Is there a gap in a qutrit chain with the move 11 ↔ 20?

Each site of an infinite chain has the states |0⟩, |1⟩, |2⟩, and H = Σhᵢ, where hᵢ acts on 2 consecutive sites as P₁ + 2P₂, with orthogonal projectors on
P₁: |11⟩ − |20⟩
P₂: the span of |01⟩, |02⟩
Bound Δ, the infimum of the positive spectrum over all finite defects and domain walls between zero-energy states.

All bounds are rounded outwards (lower ones down, upper ones up). The percentage width comes from the printed bounds.

The moves conserve the count N(1) + 2N(2). Up to period 3, the repeating patterns on which no term acts are 0, 2, 12 and 122.

Upper bounds. H maps a finite defect in such patterns only to other shapes and positions of it, and any positive level among these is at least Δ. A search of thousands of defects for low levels gave these examples:
- …222 000… and …222 11 000… form a closed class, which stays in place. On it 2H = [[1,−1], [−1,1]]. Here there is 1 zero mode, and the next level is 1.
- …222 0 222… and …222 11 222… form a closed class, which stays in place. On it 2H = [[5,−1], [−1,1]]. Here the lowest level is (3 − √5)/2 ≤ 0.3820.
- …222 01 000…, …222 111 000… and …222 12 000… form a closed class, which stays in place. On it 2H = [[5,−1,0], [−1,2,−1], [0,−1,1]]. Here the lowest level is at most 0.159335, a root of 4x³ − 16x² + 15x − 2.

On 3 sites, h₁+h₂ splits the strings on which it acts into connected classes:
001 (and 7 more with this spectrum): 2
011 020: [[5,−1], [−1,5]]/2, eigenvalues 2, 3
110 200 (and 1 more with this spectrum): [[1,−1], [−1,1]]/2, eigenvalues 0, 1
111 120 201: [[2,−1,−1], [−1,1,0], [−1,0,5]]/2, characteristic polynomial 4x³ − 16x² + 15x − 2, eigenvalues 0.159, 1.18, 2.66
112 202: [[1,−1], [−1,5]]/2, characteristic polynomial x² − 3x + 1, eigenvalues (3 − √5)/2, (3 + √5)/2

Lower bounds. Let εₘ be the least nonzero level of m consecutive terms with open ends. Terms more than 1 apart commute, so their products are ≥ 0, and ‖h‖ ≤ 2. Squaring the block and adding its translates, as Knabe did, then gives Δ ≥ (mεₘ − 2)/(m − 1), which no length below makes positive. More flexibly, a semidefinite program makes Σᵢⱼhᵢhⱼ/(m − |i − j|) − γΣhᵢ/m + Y⊗1 − 1⊗Y ≥ 0 on the block, where Y acts on the excited states of m − 1 terms, within each class of strings that they connect. Over all translates Y cancels and only distant products are missing, so H² ≥ γH and Δ ≥ γ.
m | largest matrix | εₘ ≥ | in the class of | unknowns in Y | γ | seconds
2 | 3 | 0.1593 | 111 | 3 | fails (≈ −0.41) | 0.02
3 | 5 | 0.1593 | 1110 | 22 | 0.159334 | 0.2
4 | 8 | 0.1593 | 11100 | – | not run | 0.05
5 | 13 | 0.1593 | 111000 | – | not run | 0.1
6 | 21 | 0.1593 | 1110000 | – | not run | 0.3
7 | 34 | 0.1593 | 11100000 | – | not run | 0.8

What mattered at m = 3. Each version of that inequality is limited by a worst block state (uncertified), whose products at distance 0, 1, … add up to about the best γ, in units of its energy. With Y = 0 it has 29, 50, 21% of its energy on successive terms (averaged over degenerate states), whereas Y forces equal shares.
version | % of its energy in the leading parts of h | products by distance | γ
Y = 0 | P₁: 76, P₂: 24 | 1.236, −1.600, ≈0 | none
no products beyond distance 1 | P₁: 82, P₂: 18 | 1.179, −1.020 | 0.159334
full | P₁: 82, P₂: 18 | 1.179, −1.020, ≈0 | 0.159334

So 0.159334 ≤ Δ ≤ 0.159335, a width of under 0.001% of the upper bound.